Lattice gas on the bcc lattice, with a hard core, V₂ and V₃

The infinite bcc lattice consists of the integer points (x, y, z) with all three coordinates even or all odd, with metric R² = x² + y² + z². Each site has an occupation n = 0 or 1, and H = Σ V nᵢnⱼ, counting each pair once, with couplings labelled by symmetry class. No two particles may form a pair of class 1.

class | R² | example | pairs per site
1 | 3 | (0,0,0) to (1,1,1) | 4
2 | 4 | (0,0,0) to (2,0,0) | 3
3 | 8 | (0,0,0) to (2,2,0) | 6

Bound the least energy per site E₀ at each density θ from 0 to close packing, for (V₂, V₃) = (−3, 1), (5, −1), (5, 4) and (10, 1).

With spatial averages θ = ⟨n⟩ and P = ⟨nᵢnⱼ⟩, the energy per site is E = 3V₂P₂ + 6V₃P₃. An inequality that holds in every state of a small cluster can be averaged over all the cluster's symmetry images. That makes it a linear constraint on these moments in any configuration, periodic or not. Below, a, b, c, … are the values on a cluster's sites, in order, and brackets give the classes of their pairs. Coexisting domains of two structures attain the chord between their points (θ, E). Kanamori's method proves a chord to be E₀ by writing E minus the chord as a sum of nonnegative terms.

For (−3, 1), E = −9P₂ + 6P₃. A search of periodic cells suggests these structures, with moments (θ, P₂, P₃):
I: the empty lattice; (0, 0, 0); E = 0
II: particles only where z ≡ 0 mod 3 (3-site cell, C11b order); (1/3, 2/9, 1/9); E = −4/3
III: particles only where x ≡ 0 mod 2 (2-site cell, B2 order); (1/2, 1/2, 1/2); E = −3/2

On the right triangle a (0,0,0), b (2,0,0), c (0,2,0) [ab, ac in class 2; bc in 3], the integer N = b+c−a has ⟨N⟩ = θ and ⟨N²⟩ = 3θ − 4P₂ + 2P₃, so N(N−1) ≥ 0 gives L₁ = θ − 2P₂ + P₃ ≥ 0.
On the tetrahedron a (0,0,0), b (2,0,0), c (0,2,0), d (0,0,2) [ab, ac, ad in 2; bc, bd, cd in 3], N = b+c+d−a has ⟨N⟩ = 2θ and ⟨N²⟩ = 4θ − 6P₂ + 6P₃, so N(N−1) ≥ 0 gives L₂ = θ − 3P₂ + 3P₃ ≥ 0.
Chord I–II is exact, as E + 4θ = 3L₁ + L₂ ≥ 0.
On the rhombus a (1,−1,−1), b (0,0,0), c (2,0,0), d (1,1,1) [ab, ac, bd, cd excluded; bc in 2; ad in 3], N = a+b+c+d has ⟨N⟩ = 4θ and ⟨N²⟩ = 4θ + 2P₂ + 2P₃, so (N−1)(N−2) ≥ 0 gives L₃ = 1 − 4θ + P₂ + P₃ ≥ 0.
Chord II–III is exact, as E − (−θ − 1) = 5L₁ + L₃ ≥ 0.
On (0,0,0), (2,2,0) [in class 3], L₄ = ⟨b(1−a)⟩ = θ − P₃ ≥ 0.
Also 1/2 − θ = (1/4)L₁ + (1/2)L₃ + (3/4)L₄, so III is close-packed.

So at chemical potential μ the ground state has θ = 1/3 for −4 < μ < −1. A linear program at fixed θ also bounds E₀, starting from the range that the one-site moment leaves each term alone (Fréchet's inequalities). The table gives its bound at the θ of II and III as larger clusters are admitted, and the worst gap there, relative to |E| = 3/2 of III.

θ | 1/3 | 1/2 | gap
each term alone (Fréchet) | −3 | −9/2 | 200%
plus L on ≤ 3 sites | −3/2 | −9/4 | 50%
plus L on ≤ 4 sites | −4/3 | −3/2 | 0

For (5, −1), E = 15P₂ − 6P₃. The candidates are:
I: θ = 0, E = 0
IV: particles only where x + y + z ≡ 0 mod 4 (4-site cell, D0₃ order); (1/4, 0, 1/4); E = −3/2
III: θ = 1/2, E = 9/2

Chord I–IV is exact, as E + 6θ = 6L₄ + 15P₂ ≥ 0.
On the tetrahedron a (0,0,0), b (2,0,0), c (1,−1,1), d (1,1,1) [ac, ad, bc, bd excluded; ab, cd in 2], N = a+b+c+d has ⟨N⟩ = 4θ and ⟨N²⟩ = 4θ + 4P₂, so (N−1)(N−2) ≥ 0 gives L₅ = 1 − 4θ + 2P₂ ≥ 0.
Chord IV–III is exact, as E − (24θ − 15/2) = 6L₄ + (15/2)L₅ ≥ 0.
So θ = 1/4 for −6 < μ < 24.

For (5, 4), E = 15P₂ + 24P₃. The candidates are:
I: θ = 0, E = 0
V: particles only at (0,0,0), with periods (2,2,2), (2,−2,2), (−2,2,2) (8-site cell, space group Im-3m); (1/8, 0, 0); E = 0
VI: particles only where 2x + z ≡ 0 mod 5 (5-site cell, space group I4/m); (1/5, 1/15, 0); E = 1
VII: particles only where 3x − z ≡ 0 mod 8 (4-site cell, space group Immm); (1/4, 1/12, 1/24); E = 9/4
II: θ = 1/3, E = 6
III: θ = 1/2, E = 39/2

Chord I–V is exact, as E = 15P₂ + 24P₃ ≥ 0.
On a (1,1,−1), b (0,0,0), c (2,0,0), d (0,2,0), e (2,2,0), f (1,−1,1), g (−1,1,1), k (1,1,1), l (3,1,1), m (1,3,1), o (0,0,2), p (2,0,2), r (0,2,2), s (2,2,2), t (1,1,3), add these lines, whose means follow the arrows:
  −(a + b + c + d + e + f + g + l + m + o + p + r + s + t) − 2k → −16θ
  ak + bc + bd + bo + ce + cp + de + dr + es + fk + gk + kl + km + kt + op + or + ps + rs → 18P₂
  af + ag + al + am + be + bp + br + cd + co + cs + do + ds + ep + er + fg + fl + ft + gm + gt + lm + lt + mt + os + pr → 24P₃
Over 517 allowed states the least sum is −2, so L₆ = 1 − 8θ + 9P₂ + 12P₃ ≥ 0.
Chord V–VI is exact, as E − ((40/3)θ − 5/3) = (5/3)L₆ + 4P₃ ≥ 0.
On the centred tetrahedron a (0,0,0), b (2,2,0), c (1,1,1), d (2,0,2), e (0,2,2) [ac, bc, cd, ce excluded; ab, ad, ae, bd, be, de in 3], N = a+b+c+d+e has ⟨N⟩ = 5θ and ⟨N²⟩ = 5θ + 12P₃, so (N−1)(N−2) ≥ 0 gives L₇ = 1 − 5θ + 6P₃ ≥ 0.
On the sites of L₆, add:
  −(a + f + g + l + m + t) − 2(b + c + d + e + o + p + r + s) − 4k → −26θ
  ak + bc + bd + bo + ce + cp + de + dr + es + fk + gk + kl + km + kt + op + or + ps + rs → 18P₂
  af + ag + al + am + be + bp + br + cd + co + cs + do + ds + ep + er + fg + fl + ft + gm + gt + lm + lt + mt + os + pr → 24P₃
Over 517 allowed states the least sum is −4, so L₈ = 2 − 13θ + 9P₂ + 12P₃ ≥ 0.
Chord VI–VII is exact, as E − (25θ − 4) = (2/3)L₇ + (5/3)L₈ ≥ 0.
On a cluster of 11 sites, optimized weights (not listed), checked on all 119 allowed states, give L₉ = 3 − 15θ + 7P₂ + 4P₃ ≥ 0.
Chord VII–II is exact, as E − (45θ − 9) = (18/7)L₇ + (15/7)L₉ ≥ 0.
Chord II–III is exact, as E − (81θ − 21) = 3L₁ + 21L₃ ≥ 0.
So θ = 1/8 for 0 < μ < 40/3, θ = 1/5 for 40/3 < μ < 25, θ = 1/4 for 25 < μ < 45 and θ = 1/3 for 45 < μ < 81.

For (10, 1), E = 30P₂ + 6P₃. The candidates are:
I: θ = 0, E = 0
V: θ = 1/8, E = 0
VIII: particles only where x − 4y + z ≡ 0 mod 12 (6-site cell, space group C2/m); (1/6, 0, 1/36); E = 1/6
IX: particles only at (0,0,0), (−1,3,1), (2,2,2), (1,−1,3), (−1,1,3), (1,1,5), with periods (4,4,0), (4,0,4), (0,4,4) (32-site cell, space group Fd-3m); (3/16, 0, 1/16); E = 3/8
IV: θ = 1/4, E = 3/2
X: particles only at (0,0,0), (2,0,0), (0,2,0), with periods (2,2,2), (2,−2,2), (−2,2,2) (8-site cell, space group Im-3m); (3/8, 1/4, 1/4); E = 9
III: θ = 1/2, E = 18

Chord I–V is exact, as E = 30P₂ + 6P₃ ≥ 0.
Chord V–VIII is exact, as E − (4θ − 1/2) = (1/2)L₆ + (51/2)P₂ ≥ 0.
On a (−1,1,−1), b (1,1,−1), c (−2,0,0), d (0,0,0), e (2,0,0), f (−2,2,0), g (0,2,0), k (2,2,0), l (−1,−1,1), m (1,−1,1), o (−1,1,1), p (1,1,1), r (−1,3,1), s (1,3,1), t (−2,0,2), u (0,0,2), v (2,0,2), w (−2,2,2), β (0,2,2), γ (2,2,2), ζ (−1,1,3), η (1,1,3), add:
  c + e + f + k + t + v + w + γ − 2(a + b + l + m + r + s + ζ + η) − 5(d + g + u + β) − 6(o + p) → −40θ
  6op + 4(dg + du + gβ + uβ) + 2(ao + bp + lo + mp + or + oζ + ps + pη) + ab + cd + de + fg + gk + lm + rs + tu + uv + wβ + βγ + ζη → 50P₂
  4(dβ + gu) + 2(ap + bo + lp + mo + os + oη + pr + pζ) + al + ar + bm + bs + lζ + mη + rζ + sη − 2(cw + eγ + ft + kv) → 24P₃
  au + aβ + bu + bβ + dr + ds + dζ + dη + gl + gm + gζ + gη + lβ + mβ + ru + su − (at + aw + bv + bγ + cr + cζ + es + eη + fl + fζ + km + kη + lw + mγ + rt + sv) → 0, in a further class 4, with R² = 11
  am + as + bl + br + lη + mζ + rη + sζ − (cβ + dw + dγ + eβ + fu + gt + gv + ku) → 0, in a further class 5, with R² = 12
Over 10,065 allowed states the least sum is −6, so L₁₀ = 3 − 20θ + 25P₂ + 12P₃ ≥ 0.
Chord VIII–IX is exact, as E − (10θ − 3/2) = (1/2)L₁₀ + (35/2)P₂ ≥ 0.
On the octahedron a (1,1,−1), b (0,0,0), c (2,0,0), d (0,2,0), e (2,2,0), f (1,1,1) [ab, ac, ad, ae, bf, cf, df, ef excluded; af, bc, bd, ce, de in 2; be, cd in 3], N = a+b+c+d+e+f has ⟨N⟩ = 6θ and ⟨N²⟩ = 6θ + 10P₂ + 4P₃, so (N−1)(N−2) ≥ 0 gives L₁₁ = 1 − 6θ + 5P₂ + 2P₃ ≥ 0.
Chord IX–IV is exact, as E − (18θ − 3) = 3L₁₁ + 15P₂ ≥ 0.
On the octahedron a (1,1,−1), b (0,0,0), c (2,0,0), d (0,2,0), e (2,2,0), f (1,1,1), add:
  −2(b + c + d + e) − 3(a + f) → −14θ
  3af + bc + bd + ce + de → 7P₂
  be + cd → 2P₃
Over 19 allowed states the least sum is −3, so L₁₂ = 3 − 14θ + 7P₂ + 2P₃ ≥ 0.
Chord IV–X is exact, as E − (60θ − 27/2) = (9/2)L₅ + 3L₁₂ ≥ 0.
Chord X–III is exact, as E − (72θ − 18) = 6L₃ + 12L₅ ≥ 0.
So θ = 1/8 for 0 < μ < 4, θ = 1/6 for 4 < μ < 10, θ = 3/16 for 10 < μ < 18, θ = 1/4 for 18 < μ < 60 and θ = 3/8 for 60 < μ < 72.

The searches whose results were kept took 1 s.